A quantum dot of 17 unit cubes in three layers

Layer 1:
A · ·
B C D
E F ·

Layer 2:
G · ·
H I J
K L M

Layer 3:
· N ·
O P ·
Q · ·

Layers are stacked along z, with x to the right and y up the page. Bound the lowest eigenvalue λ of the continuum −∇² in the union of A to Q, with ψ = 0 on its surface. How much does λ rise when one cube is removed?

Bounds, including those on each rise, are rounded outwards (lower ones down, upper ones up). Gaps and rises come from the printed bounds.

Enlarging the dot lowers λ, so the enclosing 3×3×3 box gives λ ≥ π²(1/9 + 1/9 + 1/9) ≥ 3.289. The ball of the same volume 17, with a radius just under 1.5951, lies lower too (Faber–Krahn), so λ ≥ π²/1.5951² ≥ 3.879. Along a wall-to-wall chord of length ℓ, the kinetic energy is at least π²/ℓ² per unit probability. Summed over the axis-parallel chords through a point, 1/ℓ² is 1/9 + 1/9 + 1/9 = 1/3 in B, H and K; 1/9 + 1/9 + 1/4 = 17/36 in C, E and I; 1/9 + 1/4 + 1/4 = 11/18 in J, L, O and P; 1/4 + 1/4 + 1/4 = 3/4 in F; 1/9 + 1/4 + 1 = 49/36 in A, D, G, M and Q; 1/4 + 1 + 1 = 9/4 in N. So λ ≥ π²/3 ≥ 3.289.

A plane section, which costs at least its own lowest level (certified separately), can replace two of the chords. Each cube then pays for its section and for the chord normal to it.

normal | sections and their lower bounds | a cheapest cube | λ ≥
x | ABEGHKOQ 2.72; CFILNP 4.66; DJM 9.58 | B: 2.72 + π²/9 | 3.81
y | BCDHIJOP 2.72; EFKLMQ 4.47; AG 12.33; N 19.73 | B: 2.72 + π²/9 | 3.81
z | GHIJKLM 3.47; ABCDEF 4.47; NOPQ 8.58 | H: 3.47 + π²/9 | 4.56

The inscribed 2×2×2 box BCEFHIKL gives λ ≤ 3π²/4 ≤ 7.403. A better trial state mixes the normalized ground states of four boxes, each extended by zero: u₁ on BCEFHIKL (2×2×2, level 7.403), u₂ on ABEGHK (1×3×2, level 13.44), u₃ on BCHIOP (2×1×3, level 13.44) and u₄ on HIJKLM (3×2×1, level 13.44). Where they overlap, (∫uᵢuⱼ, ∫∇uᵢ·∇uⱼ) is (0.486, 2.94) for u₁u₂, u₁u₃ and u₁u₄; (0.348, 1.63) for u₂u₃ and u₃u₄; (0.174, 0.812) for u₂u₄. These are rounded to the safe side, and ψ = 10u₁ + u₂ + u₃ + u₄ has ∫ψ² ≥ 133.9 and ∫|∇ψ|² ≤ 965.164, so λ ≤ 7.209.

Hersch's method gives each shared face its own number p, and adds p∫ψ² over that face to the energy on one side and −p∫ψ² on the other, which changes nothing in total. Each cube then separates into intervals with these Robin coefficients at their ends (∞ at walls), and λ is at least the lowest cube's level. The table gives each interval's two coefficients and its ground state, with rounded constants and coordinates measured within the cube, and adds up the exact levels, each rounded down.

cube | x ends: ground state | y | z | level ≥
A | (∞, ∞): sin(πx) | (−2.3, ∞): sinh(2.25(1−y)) | (∞, −0.6): sin(1.05z) | 9.86 − 5.06 + 1.10 = 5.90
B | (∞, 0.1): sin(1.63x) | (0.1, 2.3): sin(1.18(1−y) + 0.47) | (∞, −0.3): sin(1.35z) | 2.66 + 1.39 + 1.82 = 5.87
C | (−0.1, 2): sin(1.01(1−x) + 0.47) | (0.4, ∞): sin(1.79(1−y)) | (∞, −0.4): sin(1.26z) | 1.01 + 3.20 + 1.59 = 5.80
D | (−2, ∞): sinh(1.92(1−x)) | (∞, ∞): sin(πy) | (∞, −1.1): sinh(0.553z) | −3.67 + 9.86 − 0.31 = 5.88
E | (∞, −0.4): sin(1.26x) | (∞, −0.1): sin(1.50y) | (∞, −0.2): sin(1.43z) | 1.59 + 2.26 + 2.05 = 5.90
F | (0.4, ∞): sin(1.79(1−x)) | (∞, −0.4): sin(1.26y) | (∞, −0.6): sin(1.05z) | 3.20 + 1.59 + 1.10 = 5.89
G | (∞, ∞): sin(πx) | (−2.7, ∞): sinh(2.67(1−y)) | (0.6, ∞): sin(1.88(1−z)) | 9.86 − 7.16 + 3.53 = 6.23
H | (∞, 0.2): sin(1.69x) | (0.2, 2.7): sin(1.28(1−y) + 0.44) | (0.3, 1.4): cos(1.14z − 0.26) | 2.85 + 1.64 + 1.30 = 5.79
I | (−0.2, 1.7): sin(0.871(1−x) + 0.47) | (0.6, ∞): sin(1.88(1−y)) | (0.4, 1.7): cos(1.25z − 0.31) | 0.75 + 3.53 + 1.55 = 5.83
J | (−1.7, ∞): sinh(1.55(1−x)) | (0.9, ∞): sin(1.99(1−y)) | (1.1, ∞): sin(2.06(1−z)) | −2.42 + 3.97 + 4.24 = 5.79
K | (∞, 0): sin(πx/2) | (∞, −0.2): sin(1.43y) | (0.2, 1.9): sin(1.18(1−z) + 0.56) | 2.46 + 2.05 + 1.39 = 5.90
L | (0, 2.1): cos(1.09x) | (∞, −0.6): sin(1.05y) | (0.6, ∞): sin(1.88(1−z)) | 1.19 + 1.10 + 3.53 = 5.82
M | (−2.1, ∞): sinh(2.03(1−x)) | (∞, −0.9): sin(0.542y) | (∞, ∞): sin(πz) | −4.12 + 0.29 + 9.86 = 6.03
N | (∞, ∞): sin(πx) | (−3.7, ∞): sinh(3.70(1−y)) | (∞, ∞): sin(πz) | 9.86 − 13.66 + 9.86 = 6.06
O | (∞, 0.2): sin(1.69x) | (1.2, ∞): sin(2.09(1−y)) | (−1.4, ∞): sinh(1.14(1−z)) | 2.85 + 4.37 − 1.31 = 5.91
P | (−0.2, ∞): sin(1.43(1−x)) | (∞, 3.7): sin(2.54y) | (−1.7, ∞): sinh(1.55(1−z)) | 2.05 + 6.45 − 2.42 = 6.08
Q | (∞, ∞): sin(πx) | (∞, −1.2): sinh(0.790y) | (−1.9, ∞): sinh(1.80(1−z)) | 9.86 − 0.63 − 3.24 = 5.99

Hence λ ≥ 5.79, set by H and J, which beats the planes' 4.56. Subdividing tightens this. Each row below uses the optimal p on its grid for the lower bound, and Rayleigh–Ritz with piecewise triquadratic functions for the upper one. Graded parts grow as 1:3:5 from both ends.

parts per side | numbers p | functions | lower | upper | gap/upper | time
1 | 26 | 55 | 5.86 | 6.49 | 9.7% | 10 ms
2 equal | 308 | 727 | 6.02 | 6.37 | 5.5% | 50 ms
4 equal | 2864 | 7183 | 6.16 | 6.33 | 2.7% | 0.7 s
4 graded | 2864 | 7183 | 6.20 | 6.32 | 1.9% | 0.9 s
6 graded | 10116 | 25895 | 6.253 | 6.308 | 0.87% | 10 s

Removing a cube can only raise λ. The same method encloses the new level, here for seven of the cubes, favouring the well-occupied ones, beside the (uncertified) probability that each held before. Rises are measured from [6.253, 6.308].

removed | probability | lower | upper | rise
B | 9.7% | 7.94 | 8.26 | 25% to 33%
C | 11% | 8.32 | 8.62 | 31% to 38%
E | 7.0% | 7.59 | 7.89 | 20% to 27%
H | 16% | 8.80 | 9.11 | 39% to 46%
I | 19% | 9.74 | 9.99 | 54% to 60%
J | 1.2% | 6.496 | 6.593 | 2.9% to 5.5%
L | 12% | 8.75 | 9.02 | 38% to 45%